Building the Kantorovich potential of four electrons on 7 sites of a square lattice

A finite lattice model has four electrons, at most two per site. The sites are A (1,0), B (1,1), C (0,2), D (1,2), E (2,2), F (0,3), G (1,3):

    A
    B
  C D E
  F G

The screened pair energy 100 exp(−r/3)/r is rounded to w = 72, 44, 26, 21, 12, 11 at squared distances r² = 1, 2, 4, 5, 9, 10. A pair on one site has w = 140. The mean occupations are ρ = A 0.45, B 0.85, C 0.3, D 0.95, E 0.5, F 0.35, G 0.6. A plan is a mixture of configurations (lists of occupied sites) with these means, and V is the least mean repulsion of any plan. No quantum state with these occupations has less.

The pair energies are
    A   B   C   D   E   F   G
A 140  72  21  26  21  11  12
B     140  44  72  44  21  26
C         140  72  26  72  44
D             140  72  44  72
E                 140  21  44
F                     140  72
G                         140

Given any potential u on the sites, call a configuration's repulsion minus its sum of u its net energy. If c is the lowest of the 161 net energies, averaging gives V ≥ c + Σ u_i ρ_i. Start from the potential of ρ less the one unit of charge nearest the site (its own first), rounded: u = A 74, B 148, C 129, D 186, E 121, F 93, G 128. The lowest is BCEG, with c = 228 − 148 − 129 − 121 − 128 = −298, so V ≥ −298 + 544.35 = 246.35.

If every lowest configuration has at most k electrons in a set S, but ρ(S) > k, raising u on S by δ gains δ(ρ(S) − k), until a fuller configuration ties. Each step scans many sets for an S with a large gain. It lists the configurations that are lowest, then one that ties with them soonest and its present net energy.
1. S = ABD has ρ = 2.25 but gets 1 from BCEG. ADEF has 2 there, at 195 − 74 − 186 − 121 − 93 = −279, so δ = 19. Now u = (93, 167, 129, 205, 121, 93, 128), c = −317, V ≥ 270.1.
2. S = BD has ρ = 1.8 but gets 1 from ADEF, BCEG. ABDG has 2 there, at 280 − 93 − 167 − 205 − 128 = −313, so δ = 4. Now u = (93, 171, 129, 209, 121, 93, 128), c = −321, V ≥ 273.3.
3. S = CD has ρ = 1.25 but gets 1 from ABDG, ADEF, BCEG. ACDE has 2 there, at 238 − 93 − 129 − 209 − 121 = −314, so δ = 7. Now u = (93, 171, 136, 216, 121, 93, 128), c = −328, V ≥ 275.05.
4. S = DEG has ρ = 2.05 but gets 2 from ABDG, ACDE, ADEF, BCEG. ADEG has 3 there, at 247 − 93 − 216 − 121 − 128 = −311, so δ = 17. Now u = (93, 171, 136, 233, 138, 93, 145), c = −362, V ≥ 275.9.
5. S = BCD has ρ = 2.1 but gets at most 2 from ABDG, ACDE, ADEF, ADEG, BCEG. BCDG has 3 there, at 330 − 171 − 136 − 233 − 145 = −355, so δ = 7. Now u = (93, 178, 143, 240, 138, 93, 145), c = −376, V ≥ 276.6.
6. S = DEFG has ρ = 2.4 but gets 2 from ABDG, ACDE, BCDG, BCEG. ADDF has 3 there, at 291 − 93 − 240 − 240 − 93 = −375, so δ = 1. Now u = (93, 178, 143, 241, 139, 94, 146), c = −378, V ≥ 277.
7. S = DEG has ρ = 2.05 but gets 2 from ABDG, ACDE, ADDF, BCDG, BCEG, BDEF. BDEG has 3 there, at 330 − 178 − 241 − 139 − 146 = −374, so δ = 4. Now u = (93, 178, 143, 245, 143, 94, 150), c = −386, V ≥ 277.2.

The lowest configurations can now be mixed into ρ, and such a plan attains the bound:
probability | configuration | repulsion | sum of u
0.3 | ABDG | 72 + 26 + 12 + 72 + 26 + 72 = 280 | 666
0.25 | BDEF | 72 + 44 + 21 + 72 + 44 + 21 = 274 | 660
0.15 | BCEG | 44 + 44 + 26 + 26 + 44 + 44 = 228 | 614
0.1 | ADDF | 26 + 26 + 11 + 140 + 44 + 44 = 291 | 677
0.1 | BCDG | 44 + 72 + 26 + 72 + 44 + 72 = 330 | 716
0.05 | ACDE | 21 + 26 + 21 + 72 + 26 + 72 = 238 | 624
0.05 | BDEG | 72 + 44 + 26 + 72 + 72 + 44 = 330 | 716
Hence V = 0.3·280 + 0.25·274 + 0.15·228 + 0.1·291 + 0.1·330 + 0.05·238 + 0.05·330 = 277.2, which is 228.82 below the mean field, ½Σ_ij w_ij ρ_i ρ_j = 506.02. Relative to that 228.82, the gap was 13% initially, 1.7% after step 2, 0.57% after step 4 and 0.087% after step 6.

A state with this density exceeds V by its mean net energy above c. The next configurations are ADDG (1 above), ACDG (2 above), ADEG (2 above), ADEF (6 above), BCDE (7 above) and ACDD (17 above), which ties with two others. So any state with this density, quantum or classical, whose repulsion is at most 277.3 has at least 90% of its probability on the seven lowest ones.